CO¹³⁺ at a bond length of 0.4 in a magnetic field of 400: a moment bootstrap for the energy, and which identities to add

An electron moves around two fixed nuclei on the z axis: A, of charge 8, at z = −0.2, and B, of charge 6, at z = 0.2. Its distances are a from A, b from B and ρ from the axis. A magnetic field of strength 400 is parallel to z. In the symmetric gauge, and with spin left out, it adds 400²/8 times the squared distance from the axis. E is the lowest level with angular momentum 0 about the z axis. In atomic units, without the constant Coulomb energy between A and B,
  H = −∇²/2 + V, with V = −8/a − 6/b + 20000ρ².
A large variational calculation gives E ≈ 88.933 (computed), and the continuum starts at 200. The task is to prove a lower bound without a basis set.

Use the prolate spheroidal coordinates λ = 5(a + b)/2 and μ = 5(a − b)/2, and let p = λ² − μ², so that λ ≥ 1, −1 ≤ μ ≤ 1 and V = 800(1 − μ²)(λ² − 1) − 70λ/p + 10μ/p. The lowest state is unique and has no nodes, so it is a function of λ and μ. With Δ = ∇²,
  |∇λ|² = 25(λ² − 1)/p, |∇μ|² = 25(1 − μ²)/p, ∇λ·∇μ = 0, Δλ = 50λ/p, Δμ = −50μ/p.

Let ψ be the lowest state, ⟨X⟩ the mean of X with weight |ψ|², and g = ∇ ln ψ. For any function f, ⟨f(H − E)⟩ = 0, which after integrating by parts reads
  ⟨f|g|²/2 + f(V − E) − Δf/4⟩ = 0.
For any vector field Y, integrating by parts gives
  ⟨Y·g + div Y/2⟩ = 0,
where div(h∇v) = ∇h·∇v + hΔv. Here Y and ∇f must stay bounded near the charges, have no jumps, and grow at most like a power, so that no boundary term is left. The bootstrap keeps a few of these identities, forgets that they come from a wave function, and allows any probability distribution of the configuration and of g that satisfies them. The bound is the lowest energy of any allowed distribution. An identity that this distribution already satisfies can't improve it alone. One that it violates may not either, if other distributions tie with it. To prove a bound, add the identities with multipliers, so that f and Y become sums. Completing the square in g gives
  ⟨f(V − E) − Δf/4 + div Y/2 − |Y|²/(2f)⟩ ≤ 0, provided that f ≥ 0.
So if the function in these brackets is nowhere negative with E₀ in place of E, then (E − E₀)⟨f⟩ ≥ 0, and E ≥ E₀. “Proved” means that this was verified rigorously for all configurations by Bernstein subdivision. Proved bounds are rounded down, and the gaps and their percentages come from the bounds and E as printed. Limits are for ε → 0⁺, and a vanishing probability can still add to a mean that is large there. The distributions are rounded, so they meet even the kept identities only to within about 3% of their terms.

Each round scans a list of 29 simple identities for single additions, taking each f with its matching Y. It also looks for groups, by adding all the identities up to some degree and, if they gain, dropping the least useful in turn. It sets aside additions that gain too little, are numerically doubtful, or would bring more than 6 new identities or 17 in all. Of the rest it keeps the one with the largest estimate of ln(old gap/new gap)/(n + 1), even if another has a better bound. Here n is the number of identities added, and the gap is to the computed E. Any other additions shown are picked afterwards, and only if their bounds are worse and don't nearly tie. The tests on the distributions also come afterwards, and play no part in the choice.

Start with (1) and (2):
  (1) f = 1: ⟨|g|²⟩/2 + 800⟨(1 − μ²)(λ² − 1)⟩ − 70⟨λ/p⟩ + 10⟨μ/p⟩ − E = 0.
  (2) Y = ∇λ: ⟨∇λ·g⟩ + 25⟨λ/p⟩ = 0.
With f = 1 and Y = 3.2∇λ, E ≥ −130 is proved, which leaves a gap of 220 to the computed E.
The allowed distribution with the lowest energy is about this one (computed), which no wave function has:
  probability 1 at λ = 1/ε + 1, μ = 1 (far away, on the axis, on the side of B), with g = −3.2∇λ
  probability 6.4ε at λ = 1, μ = ε − 1 (at A), with g = −3.2∇λ

Round 1. Some of the candidate identities, tested on this distribution with E = −130:
  (3) f = μ: ⟨μ|g|²⟩/2 + 25⟨μ/p⟩/2 − 70⟨λμ/p⟩ + 10⟨μ²/p⟩ + 800⟨μ(1 − μ²)(λ² − 1)⟩ − E⟨μ⟩ = 0.
    Here the left side is 128 − 40 + 224 + 32 + 0 + 130 ≈ 474.
  (4) Y = μ∇λ: ⟨μ∇λ·g⟩ + 25⟨λμ/p⟩ = 0.
    Here the left side is −80.0 − 80.0 ≈ −160.0.
  (5) Y = λ²μ∇μ: ⟨λ²μ∇μ·g⟩ + 25⟨λ²/p⟩/2 − 75⟨λ²μ²/p⟩/2 = 0.
    Here the left side is 0 + 53 − 158 ≈ −105.
  (6) Y = μ²∇λ: ⟨μ²∇λ·g⟩ + 25⟨λμ²/p⟩ = 0.
    Here the left side is −80.0 + 80.0 ≈ 0.0.
Adding identities to those kept so far would give (computed):
  (3) and (4): E ≥ −114
  (5): E ≥ −34
  (6): no gain (meaning under about 1% of what is left to gain)
Keep (5). With f = 1 and Y = 2.6∇λ − 2λ²μ∇μ, E ≥ −35 is proved, which leaves a gap of 120.

Round 2. Some of the candidate identities:
  (7) Y = ∇μ: ⟨∇μ·g⟩ − 25⟨μ/p⟩ = 0.
  (8) f = λ²: ⟨λ²|g|²⟩/2 − 25⟨(λ² − 1)/p⟩/2 − 25⟨λ²/p⟩ − 70⟨λ³/p⟩ + 800⟨λ²(1 − μ²)(λ² − 1)⟩ + 10⟨λ²μ/p⟩ − E⟨λ²⟩ = 0.
  (9) Y = λ²∇λ: ⟨λ²∇λ·g⟩ + 50⟨λ³/p⟩ − 25⟨λ/p⟩ = 0.
  (10) Y = λ∇μ: ⟨λ∇μ·g⟩ − 25⟨λμ/p⟩ = 0.
Adding identities to those kept so far would give (computed):
  (7): no gain
  (8) and (9): E ≥ −18
  (6): E ≥ 42
  (10): no gain
Keep (6). With f = 1 and Y = (10.7 − 10μ²)∇λ − 2.7λ²μ∇μ, E ≥ 41 is proved, which leaves a gap of 48.
The allowed distribution with the lowest energy is about this one (computed), which no wave function has:
  probability 0.78 at λ = 1.14, μ = −0.83 (0.062 from A), with g = −3.81∇λ − 2.91∇μ
  probability 0.22 at λ = 1.74, μ = −1 (on the axis, 0.15 from A), with g = −0.7∇λ − 8.17∇μ

Round 3. Some of the candidate identities, tested on this distribution with E = 41:
  (7) as above.
    Here the left side is −28.9 + 29.2 ≈ 0.3.
  (11) Y = μ³∇μ: ⟨μ³∇μ·g⟩ + 75⟨μ²/p⟩/2 − 125⟨μ⁴/p⟩/2 = 0.
    Here the left side is 16.5 + 37.1 − 44.7 ≈ 8.9.
  (12) f = λ: ⟨λ|g|²⟩/2 − 25⟨λ/p⟩/2 − 70⟨λ²/p⟩ + 800⟨λ(1 − μ²)(λ² − 1)⟩ + 10⟨λμ/p⟩ − E⟨λ⟩ = 0.
    Here the left side is 129 − 21 − 139 + 66 − 14 − 52 ≈ −31.
  (13) Y = λ∇λ: ⟨λ∇λ·g⟩ + 75⟨λ²/p⟩/2 − 25⟨1/p⟩/2 = 0.
    Here the left side is −48.2 + 74.6 − 17.3 ≈ 9.1.
Adding identities to those kept so far would give (computed):
  (7): no gain
  (11): E ≥ 59
  (12) and (13): no gain
Keep (11). With f = 1 and Y = (7.7 − 6μ²)∇λ + (2.6μ³ − 4.17λ²μ)∇μ, E ≥ 58 is proved, which leaves a gap of 31.
The allowed distribution with the lowest energy is about this one (computed), which no wave function has:
  probability 0.64 at λ = 1.096, μ = −0.63 (0.093 from A), with g = −5.32∇λ − 2.51∇μ
  probability 0.36 at λ = 1.34, μ = −1 (on the axis, 0.068 from A), with g = −1.7∇λ − 4.89∇μ

Round 4. Some of the candidate identities, tested on this distribution with E = 58:
  (14) Y = λ²∇μ: ⟨λ²∇μ·g⟩ − 25⟨λ²μ/p⟩ = 0.
    Here the left side is −36.2 + 35.4 ≈ −0.8.
  (15) Y = μ∇μ: ⟨μ∇μ·g⟩ + 25⟨1/p⟩/2 − 75⟨μ²/p⟩/2 = 0.
    Here the left side is 19.0 + 15.6 − 28.8 ≈ 5.8.
  (16) f = μ²: ⟨μ²|g|²⟩/2 − 25⟨(1 − μ²)/p⟩/2 + 25⟨μ²/p⟩ − 70⟨λμ²/p⟩ + 10⟨μ³/p⟩ + 800⟨μ²(1 − μ²)(λ² − 1)⟩ − E⟨μ²⟩ = 0.
    Here the left side is 50.5 − 6.0 + 19.2 − 66.7 − 6.5 + 24.7 − 35.6 ≈ −20.4.
  (7) as above.
    Here the left side is −30.1 + 23.8 ≈ −6.3.
  (10) as above.
    Here the left side is −33.0 + 28.9 ≈ −4.1.
Adding identities to those kept so far would give (computed):
  (14): no gain
  (15) and (16): E ≥ 70
  (7): E ≥ 60
  (15): E ≥ 64
  (16): E ≥ 61
  (10): E ≥ 60
Keep (15) and (16). With f = 1 + 1.5μ² and Y = (7.8 − 0.9μ²)∇λ + (16μ − 17.9λ²μ + 2.3μ³)∇μ, E ≥ 69.8 is proved, which leaves a gap of 19.
One more round was tried, but did not end in a better proved bound.

With 7 identities, the gap is 8.7% of the first one, and 17% of the binding energy.